A few dressed operators in place of all of T1 and T2: 7 electrons in 6 orbitals of the radical [CH]=C=C=O

The radical C₃HO (SMILES [CH]=C=C=O, with its heavy atoms numbered from the left). Bond lengths in Å: C1–C2 1.25; C2–C3 1.30; C3–O 1.17. We keep 7 electrons in 6 delocalized ROHF/6-31G orbitals of the doublet, named by their main parts, and freeze the other 20. Filled in the mean field: 1 = σ(C3–O), 2 = π(C3–O) + π(C1–C2–C3), 3 = π(C3–O) − π(C1–C2–C3). Half filled: 4 = sp(C1) + p(C3). Empty: 5 = π*(C2–C3), 6 = σ*(C3–O).

H = Σ h_pq E_pq + ½ Σ (pq|rs)(E_pq E_rs − δ_qr E_ps), where E_pq = a_p†a_q + b_p†b_q, and a and b annihilate up and down electrons. Our bounds are for this finite model, defined by these rounded integrals, with h_pq = h_qp, (pq|rs) = (qp|rs) = (rs|pq) and all others zero. Repulsion integrals under 15 were replaced by their mean field. All energies are in millihartree.
h11 = −4368, h22 = −3137, h33 = −2333, h44 = −1988, h55 = −2185, h66 = −2610, h14 = 1, h15 = 16, h16 = 234, h23 = −283, h24 = 24, h25 = 8, h34 = 328, h35 = −128, h45 = 412, h46 = −1, h56 = −49
(11|11) = 907, (11|22) = 608, (11|33) = 324, (11|44) = 288, (11|55) = 424, (11|66) = 781, (22|22) = 537, (22|33) = 325, (22|44) = 279, (22|55) = 388, (22|66) = 569, (33|33) = 391, (33|44) = 340, (33|55) = 388, (33|66) = 323, (44|44) = 393, (44|55) = 346, (44|66) = 289, (55|55) = 464, (55|66) = 425, (66|66) = 727
(12|12) = 72, (15|15) = 19, (16|16) = 176, (23|23) = 97, (24|24) = 50, (25|25) = 68, (26|26) = 33, (34|34) = 95, (35|35) = 85, (45|45) = 92, (56|56) = 32
(11|15) = −16, (11|16) = −95, (11|23) = 129, (11|24) = −18, (11|34) = −116, (11|35) = 73, (11|45) = −143, (11|56) = 25, (22|16) = −70, (22|23) = 109, (22|24) = −26, (22|25) = 20, (22|34) = −104, (22|35) = 53, (22|45) = −110, (33|23) = −28, (33|25) = 25, (33|35) = −51, (33|45) = 24, (44|23) = −32, (44|25) = −17, (44|34) = 60, (44|45) = 44, (55|16) = 36, (55|23) = −32, (55|24) = 42, (55|25) = −24, (55|34) = −44, (55|35) = −42, (55|45) = −32, (66|15) = −15, (66|16) = −69, (66|23) = 106, (66|34) = −112, (66|35) = 64, (66|45) = −136, (66|56) = 15
(12|13) = 24, (12|36) = −20, (12|46) = 25, (12|56) = −38, (14|26) = 15, (15|26) = −21, (16|23) = −77, (16|24) = 65, (16|25) = −75, (16|34) = 16, (16|35) = −28, (23|24) = −52, (23|25) = 38, (23|34) = −36, (23|35) = 61, (23|45) = −47, (24|25) = −47, (24|35) = −27, (25|45) = 21, (34|45) = 74, (35|45) = −32, (46|56) = −18

Can we bound the energy E of the lowest doublet to within 1 with a few well-chosen sums of cubic operators? The variational 2-RDM (two-electron reduced density matrix) lower bound, or bootstrap, is a semidefinite program. Its unknowns are the one- and two-body moments (expectation values), and it minimizes ⟨H⟩ under conditions that the true state meets. The moments that it finds, the minimizer, need not be those of any state. They can be taken real, and averaged over spin rotations. For an open shell, averaging over rotations makes the program smaller but the bound weaker. We start with the sum rules ⟨N⟩ = 7, ⟨E_pq N⟩ = 7⟨E_pq⟩ and ⟨S²⟩ = ¾, and with ⟨O†O⟩ ≥ 0 for every O that removes two electrons (the P condition), adds two (Q) or moves one (G). The three-index conditions T1 and T2 are large, so we impose them only on a few chosen operators, such as eigenvectors of their matrices at the current minimizer. Each can give a separate inequality, or a row of a small matrix, which covers their combinations too. At each step we try further conditions, shortlist them by their results, and from that list keep the cheapest that meets the target, or else the cheapest that gains at least nine tenths as much as the best.

For orbital 1, say, α1 = a1†a1, β1 = b1†b1, α1′ = 1 − α1, n1 = E11, m1 = 2 − n1, q1 = n1 − 1, S1 is its spin, and z1, s1 and d1 project on zero, single and double occupation. A configuration lists the number of electrons in each orbital. The upper bound comes from a trial state, here the lowest doublet eigenvector, at −13521.07. Its main configurations, with their weights rounded down, are 222100 94.7%, 221110 2.6%, 220120 0.84%, 112111 0.27%, 222010 0.24%, 022102 0.24%. Numbers are computed in floating point unless they are called proved. Proved bounds are rounded outwards. Unproved energies and gains can be off by 1 in their last digit, as we round them so that they add up. Working uses the printed numbers, an expectation value given without working uses the unrounded moments, and a 0 may be a small number rounded.

Step 1. P, Q and G give −13528.90, which leaves a gap of 7.83. We show a few of the moments, rounded, in units of 10⁻⁴. We mostly pick ones that differ a lot from the trial state's, or that a test below depends on.
moment | meaning | trial state | minimizer
d5 | π*(C2–C3) doubly occupied | 114 | 225
q4 | excess electrons in orbital 4 | 24 | 118
m2n6 | holes in orbital 2 times electrons in σ*(C3–O) | 54 | 166
n5n6 | electrons in π*(C2–C3) times electrons in σ*(C3–O) | 38 | 187
S2·S6 | spin correlation of orbital 2 and σ*(C3–O) | 9 | 27
E53² | a pair from orbital 3 to π*(C2–C3) | −1793 | −2140
E51E62 | electrons from σ(C3–O) to π*(C2–C3) and from orbital 2 to σ*(C3–O) | −160 | 119
Against the trial state, the minimizer changes the terms of H that move no electrons by +8.4. Among the others, it saves most on moving two electrons from σ(C3–O) and orbital 2 to π*(C2–C3) and σ*(C3–O) (−3.5), then a pair from orbital 3 to π*(C2–C3) (−2.9), then two electrons from orbitals 2 and 3 to orbital 4 and π*(C2–C3) (−2.3).

Erdahl's T1 condition is ⟨O†O + OO†⟩ ≥ 0 for any sum O of products of three annihilators. The three-body terms cancel. T2 is like T1, but for products of a creator followed by two annihilators.
We count one eigenvector for each spin multiplet, and mark the quartets with a star. T1's lowest eigenvalues are −74, −57, −43, −41, −34, −34, −29, −28. T2's lowest eigenvalues are −134, −101, −79, −77*, −63, −61, −60, −56. The lowest eigenvector of T2 begins 0.72 a5†b5a4 − 0.37 a5†a5b4 + 0.35 b5†b5b4 − 0.18 a5†b5a2 + 0.17 a5†b4a4. These terms carry 84% of its weight, and on their own give ⟨O†O + OO†⟩ = 120, so the small terms are what makes it negative.

To find the numbered tests, we scan thousands of simple three-index inequalities at the minimizer, and pick a few that it breaks, favouring short ones with a large estimated gain.

(1) This tests the spins and occupations of σ(C3–O), orbital 2 and σ*(C3–O) with the T1 operators u = a1a2b6 and v = a1b2a6, writing (u,v) for ⟨u†v + vu†⟩.
(u,u) = ⟨α1α2β6 + α1′α2′β6′⟩ = ⟨½ n6 + ¼ m1m2 − ¼ m1n6 − ¼ m2n6 + ⅓ S1·S2 − ⅓ S1·S6 − ⅓ S2·S6⟩ = ½(146) + ¼(89) − ¼(205) − ¼(166) + ⅓(−36) − ⅓(−36) − ⅓(27) = −6.5, which is already impossible
(v,v) = ⟨α1β2α6 + α1′β2′α6′⟩ = ⟨½ n6 + ¼ m1m2 − ¼ m1n6 − ¼ m2n6 − ⅓ S1·S2 + ⅓ S1·S6 − ⅓ S2·S6⟩ = ½(146) + ¼(89) − ¼(205) − ¼(166) − ⅓(−36) + ⅓(−36) − ⅓(27) = −6.5, which is already impossible
(u,v) = ⟨−a2†b6†b2a6⟩ = ⟨⅔ S2·S6⟩ = ⅔(27) = 18
For O = u − v, (O,O) = −6.5 + (−6.5) − 2(18) = −49, which is impossible. The trial state gives 7.9.

T2′ extends T2 by letting each of its two squares add its own single annihilators, on any of the same orbitals, to O. Three sets in braces give the orbitals for each of O's three factors. Eigenvectors halfway to the trial state are taken at the mean of its moments and the minimizer's.
A condition's cost is its number of Lagrange multipliers: one for an equation or inequality, and r(r + 1)/2 for each spin block with r rows, which makes 2034 for P, Q and G. Its gain is the rise in the bound when we add it and solve again.
To search for good orbitals for a type of condition, we estimate the gains of many choices, solve with up to three of the most promising, and list the best. Other candidates may just take the orbitals of a numbered test. In all we solve with 13 conditions, and list 11.
condition | cost | gain
lowest T1 eigenvector | 1 | 1.17
(1) alone | 1 | 0.46
6 lowest T1 eigenvectors as separate inequalities | 6 | 1.92
6 lowest T2 eigenvectors as separate inequalities | 6 | 2.22
6 lowest T2 eigenvectors as one matrix | 16 | 2.40
6 lowest T2 eigenvectors halfway to the trial state as one matrix | 16 | 2.94
6 lowest T1 eigenvectors as one matrix | 21 | 2.26
T2 on {3,4,5}†{1}{6} | 27 | 1.09
12 lowest T2 eigenvectors as one matrix | 58 | 3.04
12 lowest T1 eigenvectors as one matrix | 67 | 2.78
T2′ on the commutators [H, a_p] | 171 | 0.00
We keep the 6 lowest T2 eigenvectors halfway to the trial state as one matrix, and the gap falls to 4.89.

Step 2.
moment | meaning | trial state | minimizer
d6 | σ*(C3–O) doubly occupied | 28 | 45
m2 | holes in orbital 2 | 134 | 183
S1·S4 | spin correlation of σ(C3–O) and orbital 4 | −1 | 21
E21E65 | electrons from σ(C3–O) to orbital 2 and from π*(C2–C3) to σ*(C3–O) | 77 | 115
E51E62 | electrons from σ(C3–O) to π*(C2–C3) and from orbital 2 to σ*(C3–O) | −160 | 66

T1's lowest eigenvalues are −31, −26, −26, −25, −19, −18, −14, −14. T2's lowest eigenvalues are −39, −37, −37, −34, −33, −32, −30, −28. The lowest eigenvector of T2 begins 0.42 a5†b4a4 − 0.34 a6†b6a4 + 0.32 a1†a4b1 + 0.23 a6†a6b4 + 0.20 a5†b5a4. These terms carry 49% of its weight, and on their own give ⟨O†O + OO†⟩ = 14.

(2) This tests the amplitude for moving two electrons from σ(C3–O) and π*(C2–C3) to orbital 2 and σ*(C3–O) with the T2 operators u = b6†a1a6 and v = b5†a2a6.
(u,u) = ⟨α1α6β6′ + α1′α6′β6⟩ = ⟨½ n6 − d6 + ⅔ S1·S6⟩ = ½(133) − 45 + ⅔(−35) ≈ −1.8, which is already impossible
(v,v) = ⟨α2β5′α6 + α2′β5α6′⟩ = ⟨½ n6 + ¼ m2n5 − ¼ m2n6 − ¼ n5n6 + ⅓ S2·S5 + ⅓ S2·S6 + ⅓ S5·S6⟩ = ½(133) + ¼(215) − ¼(136) − ¼(113) + ⅓(−26) + ⅓(18) + ⅓(−7) = 53
(u,v) = ⟨−a2†b6†b5a1⟩ = ⟨−⅓ E21E65 − ⅙ E61E25⟩ = −⅓(115) − ⅙(−106) ≈ −20.7
For O = 3u + v, (O,O) = 9(−1.8) + 53 + 6(−20.7) ≈ −87, which is impossible. The trial state gives 18.7. Mixing in 87/105.7 ≈ 82% of the trial state would repair it, so alone it can close at most that much of the gap.

condition | cost | gain
lowest T1 eigenvector | 1 | 0.16
(2) alone | 1 | 0.16
6 lowest T1 eigenvectors as separate inequalities | 6 | 0.61
6 lowest T2 eigenvectors as separate inequalities | 6 | 0.69
6 lowest T1 eigenvectors as one matrix | 21 | 0.76
6 lowest T1 eigenvectors halfway to the trial state as one matrix | 21 | 0.95
6 lowest T2 eigenvectors as one matrix | 21 | 0.99
6 lowest T2 eigenvectors halfway to the trial state as one matrix | 21 | 1.17
T2 on {2,3,4,5}†{1}{6} | 46 | 0.41
6 lowest T2 eigenvectors in one matrix with those kept | 67 | 1.12
We keep the 6 lowest T2 eigenvectors halfway to the trial state as one matrix, and the gap falls to 3.72.

Step 3.
moment | meaning | trial state | minimizer
d6 | σ*(C3–O) doubly occupied | 28 | 38
s4 | orbital 4 singly occupied | 9904 | 9864
S1·S2 | spin correlation of σ(C3–O) and orbital 2 | −13 | −24
S1·S4 | spin correlation of σ(C3–O) and orbital 4 | −1 | 17
E53² | a pair from orbital 3 to π*(C2–C3) | −1793 | −2002

T1's lowest eigenvalues are −33, −25, −19, −17, −15, −13, −9.1*, −8.8. T2's lowest eigenvalues are −36, −33, −29, −28, −26, −26, −23, −22. The lowest eigenvector of T2 begins 0.31 b4†b6b1 − 0.23 b4†b6b2 + 0.22 a1†a4b2 − 0.22 a1†a4b1 + 0.21 a4†b6a1. These terms carry 29% of its weight, and on their own give ⟨O†O + OO†⟩ = 1.

(3) This tests the spins and occupations of σ(C3–O), orbital 2 and σ*(C3–O) with the T2 operators u = b1†a1a2 and v = b6†a2a6.
(u,u) = ⟨α1β1′α2 + α1′β1α2′⟩ = ⟨½ m1 − z1 + ⅔ S1·S2⟩ = ½(115) − 30 + ⅔(−24) = 11.5
(v,v) = ⟨α2α6β6′ + α2′α6′β6⟩ = ⟨½ n6 − d6 + ⅔ S2·S6⟩ = ½(124) − 38 + ⅔(11) ≈ 31
(u,v) = ⟨a1†b6†b1a6⟩ = ⟨−⅔ S1·S6⟩ = −⅔(−36) = 24
For O = 4u − 3v, (O,O) = 16(11.5) + 9(31) − 24(24) = −113, which is impossible. The trial state gives 8.5.

We solve with 11 conditions, and list 10.
condition | cost | gain
lowest T1 eigenvector | 1 | 0.14
(3) alone | 1 | 0.14
6 lowest T1 eigenvectors as separate inequalities | 6 | 0.31
6 lowest T2 eigenvectors as separate inequalities | 6 | 0.30
6 lowest T1 eigenvectors halfway to the trial state as one matrix | 16 | 0.76
6 lowest T1 eigenvectors as one matrix | 21 | 0.46
6 lowest T2 eigenvectors as one matrix | 21 | 0.35
T2 on {1,6}†{2}{1,6} | 46 | 0.17
12 lowest T2 eigenvectors as one matrix | 67 | 0.63
6 lowest T2 eigenvectors in one matrix with those kept | 154 | 0.63
We keep the 6 lowest T1 eigenvectors halfway to the trial state as one matrix, and the gap falls to 2.96.

Step 4.
moment | meaning | trial state | minimizer
m3 | holes in orbital 3 | 469 | 554
s4 | orbital 4 singly occupied | 9904 | 9843
m1m2 | holes in σ(C3–O) times holes in orbital 2 | 44 | 78
m1n6 | holes in σ(C3–O) times electrons in σ*(C3–O) | 152 | 171
E53² | a pair from orbital 3 to π*(C2–C3) | −1793 | −1964
Against the trial state, the minimizer changes the terms of H that move no electrons by +6.05. Among the others, it saves most on moving a pair from orbital 3 to π*(C2–C3) (−1.45), then two electrons from σ(C3–O) and orbital 2 to π*(C2–C3) and σ*(C3–O) (−0.99), then two electrons from σ(C3–O) and orbital 2 to orbital 4 and σ*(C3–O) (−0.66).

T1's lowest eigenvalues are −19, −15, −13, −11, −10, −8.5, −6.9, −5.9. T2's lowest eigenvalues are −27, −27, −22, −21, −20, −18, −17, −17.

(4) This tests the amplitude for moving a pair from σ(C3–O) to orbital 2 with the T2 operators u = b2†a1a6 and v = b1†a2a6.
(u,u) = ⟨α1β2′α6 + α1′β2α6′⟩ = ⟨½ m1 − ¼ m1m2 − ¼ m1n6 + ¼ m2n6 + ⅓ S1·S2 + ⅓ S1·S6 + ⅓ S2·S6⟩ = ½(110) − ¼(78) − ¼(171) + ¼(83) + ⅓(−16) + ⅓(−37) + ⅓(9) ≈ −1.2, which is already impossible
(v,v) = ⟨β1′α2α6 + β1α2′α6′⟩ = ⟨½ m2 − ¼ m1m2 + ¼ m1n6 − ¼ m2n6 + ⅓ S1·S2 + ⅓ S1·S6 + ⅓ S2·S6⟩ = ½(144) − ¼(78) + ¼(171) − ¼(83) + ⅓(−16) + ⅓(−37) + ⅓(9) ≈ 60
(u,v) = ⟨−a2†b2†b1a1⟩ = ⟨−½ E21²⟩ = −½(31) = −15.5
For O = 5u + v, (O,O) = 25(−1.2) + 60 + 10(−15.5) = −125, which is impossible. The trial state gives 38. So alone it can close at most 125/163 ≈ 77% of the gap.

We solve with 12 conditions, and list 10.
condition | cost | gain
(4) alone | 1 | 0.05
6 lowest T1 eigenvectors as separate inequalities | 6 | 0.15
6 lowest T2 eigenvectors as separate inequalities | 6 | 0.22
12 lowest T1 eigenvectors as separate inequalities | 12 | 0.17
6 lowest T2 eigenvectors halfway to the trial state as one matrix | 16 | 0.47
6 lowest T1 eigenvectors as one matrix | 21 | 0.21
6 lowest T2 eigenvectors as one matrix | 21 | 0.29
6 lowest T1 eigenvectors in one matrix with those kept | 67 | 0.32
T1 on {6}{1,6}{2,3,4,5,6} | 101 | 0.17
6 lowest T2 eigenvectors in one matrix with those kept | 154 | 0.53
We keep the 6 lowest T2 eigenvectors in one matrix with those kept, and the gap falls to 2.43.

Step 5.
moment | meaning | trial state | minimizer
m3 | holes in orbital 3 | 469 | 510
s4 | orbital 4 singly occupied | 9904 | 9875
z1 | σ(C3–O) empty | 26 | 30
S1·S2 | spin correlation of σ(C3–O) and orbital 2 | −13 | −16
E53² | a pair from orbital 3 to π*(C2–C3) | −1793 | −1919

T1's lowest eigenvalues are −12, −11, −9.5, −7.9, −7.3, −4.5, −3.3, −3.0. T2's lowest eigenvalues are −16, −15, −14, −13, −13, −12, −11, −11. The lowest eigenvector of T2 begins 0.24 b4†b6b1 − 0.23 a2†a4b1 + 0.21 b1†b6b1 + 0.20 a4†b6a1 + 0.18 a3†a4b3. These terms carry 23% of its weight, and on their own give ⟨O†O + OO†⟩ = 448.

(5) This tests the spins and occupations of σ(C3–O), orbital 2 and σ*(C3–O) with the T2 operators u = b1†a1a2, v = b6†a2a6 and w = b4†a1a6.
(u,u) = ⟨α1β1′α2 + α1′β1α2′⟩ = ⟨½ m1 − z1 + ⅔ S1·S2⟩ = ½(109) − 30 + ⅔(−16) ≈ 13.8
(v,v) = ⟨α2α6β6′ + α2′α6′β6⟩ = ⟨½ n6 − d6 + ⅔ S2·S6⟩ = ½(116) − 33 + ⅔(8) ≈ 30
(w,w) = ⟨α1β4′α6 + α1′β4α6′⟩ = ⟨¼ m1 + ¼ n6 + ¼ m1q4 − ¼ m1n6 − ¼ q4n6 + ⅓ S1·S4 + ⅓ S1·S6 + ⅓ S4·S6⟩ = ¼(109) + ¼(116) + ¼(28) − ¼(170) − ¼(30) + ⅓(7) + ⅓(−35) + ⅓(−7) ≈ 1.6
(u,v) = ⟨a1†b6†b1a6⟩ = ⟨−⅔ S1·S6⟩ = −⅔(−35) ≈ 23.3
(u,w) = ⟨−a6†b1†b4a2⟩ = ⟨−⅙ E12E64 − ⅓ E62E14⟩ = −⅙(−2) − ⅓(−12) ≈ 4.3
(v,w) = ⟨−a1†b6†b4a2⟩ = ⟨−⅓ E12E64 − ⅙ E62E14⟩ = −⅓(−2) − ⅙(−12) ≈ 2.7
For O = 3u − 2v − w, (O,O) = 9(13.8) + 4(30) + 1.6 − 12(23.3) − 6(4.3) + 4(2.7) ≈ −49, which is impossible. The trial state gives 7.3.

We solve with 11 conditions, and list 10.
condition | cost | gain
lowest T1 eigenvector | 1 | 0.10
lowest T2 eigenvector | 1 | 0.16
6 lowest T1 eigenvectors as separate inequalities | 6 | 0.15
6 lowest T2 eigenvectors as separate inequalities | 6 | 0.24
(5) with any coefficients | 6 | 0.10
6 lowest T1 eigenvectors as one matrix | 21 | 0.20
6 lowest T2 eigenvectors as one matrix | 21 | 0.26
6 lowest T1 eigenvectors in one matrix with those kept | 67 | 0.31
T2 on {2,3,4,5,6}†{1}{6} | 70 | 0.06
6 lowest T2 eigenvectors in one matrix with those kept | 277 | 0.45
We keep the 6 lowest T2 eigenvectors in one matrix with those kept, and the gap falls to 1.98.

Step 6. The unit is now 10⁻⁵.
moment | meaning | trial state | minimizer
q4 | excess electrons in orbital 4 | 240 | 388
m1n6 | holes in σ(C3–O) times electrons in σ*(C3–O) | 1525 | 1682
m2n6 | holes in orbital 2 times electrons in σ*(C3–O) | 544 | 674
m3q4 | holes in orbital 3 times excess electrons in orbital 4 | 111 | 312
E51E62 | electrons from σ(C3–O) to π*(C2–C3) and from orbital 2 to σ*(C3–O) | −1596 | −749

T1's lowest eigenvalues are −82, −75, −54, −51, −35, −31, −23*, −19. T2's lowest eigenvalues are −122, −107, −98, −86, −77, −74, −69, −68. The lowest eigenvector of T2 begins 0.28 a3†a4b2 + 0.27 a2†a4b3 − 0.24 a3†b4a4 + 0.22 a1†b4a4 − 0.21 a5†b5a4. These terms carry 30% of its weight, and on their own give ⟨O†O + OO†⟩ = 353.

(6) This tests the amplitude for moving an electron from orbital 2 to π*(C2–C3) with the T1 operators u = a1a2a6 and v = a1a5a6.
(u,u) = ⟨α1α2α6 + α1′α2′α6′⟩ = ⟨½ n6 + ¼ m1m2 − ¼ m1n6 − ¼ m2n6 + ⅓ S1·S2 + ⅓ S1·S6 + ⅓ S2·S6⟩ = ½(1156) + ¼(568) − ¼(1682) − ¼(674) + ⅓(−181) + ⅓(−350) + ⅓(101) ≈ −12.3, which is already impossible
(v,v) = ⟨α1α5α6 + α1′α5′α6′⟩ = ⟨½ m1 − ¼ m1n5 − ¼ m1n6 + ¼ n5n6 + ⅓ S1·S5 + ⅓ S1·S6 + ⅓ S5·S6⟩ = ½(1081) − ¼(535) − ¼(1682) + ¼(622) + ⅓(49) + ⅓(−350) + ⅓(−86) = 12.75
(u,v) = ⟨−a5†a2α1′ + a5†a2α6⟩ = ⟨−⅙ E52m1 + ⅙ E52n6 − ⅙ E51E12 − ⅙ E62E56⟩ = −⅙(8) + ⅙(4) − ⅙(−54) − ⅙(−24) ≈ 12.3
For O = 3u − v, (O,O) = 9(−12.3) + 12.75 − 6(12.3) ≈ −172, which is impossible. The trial state gives 15.1.

condition | cost | gain
lowest T2 eigenvector | 1 | 0.08
(6) alone | 1 | 0.02
6 lowest T1 eigenvectors as separate inequalities | 6 | 0.09
6 lowest T2 eigenvectors as separate inequalities | 6 | 0.11
6 lowest T1 eigenvectors as one matrix | 21 | 0.11
6 lowest T2 eigenvectors as one matrix | 21 | 0.14
T2 on {2,3,5}†{1}{6} | 27 | 0.02
10 lowest T1 eigenvectors as one matrix | 39 | 0.14
6 lowest T1 eigenvectors in one matrix with those kept | 67 | 0.17
6 lowest T2 eigenvectors in one matrix with those kept | 436 | 0.28
We keep the 6 lowest T2 eigenvectors in one matrix with those kept, and the gap falls to 1.70.

We stop here, at our limit of six steps.

These six additions cost 920, and fall short of the target. Leaving out each addition in turn would lose 0.00, 0.00, 0.59, 0.00, 0.00 and 0.28. For comparison, P, Q and G would leave 2.41 with all of T1 at a cost of 2695, or 0.23 with all of T2′ at a cost of 30201.

For the member of the multiplet with Sz = S, which S₊ annihilates, instead of the average over rotations, P, Q and G alone would cost 5772 and leave an energy gap of 2.76.

For the conditions that we kept, the Lagrange multipliers write H as a constant plus terms with nonnegative expectation values (a sum-of-squares certificate, too long to print). Rounding them and the trial state, checking in exact arithmetic and rounding the result outwards proves −13522.78 ≤ E ≤ −13521.06.
Evaluating the certificate in the trial state shows where the remaining gap is, rounded so as to add up: 0.04 in P, 0.22 in Q, 0.45 in G, 0.13 in step 3's addition, 0.10 in step 5's addition and 0.76 in step 6's addition. The other conditions have under 0.01 each.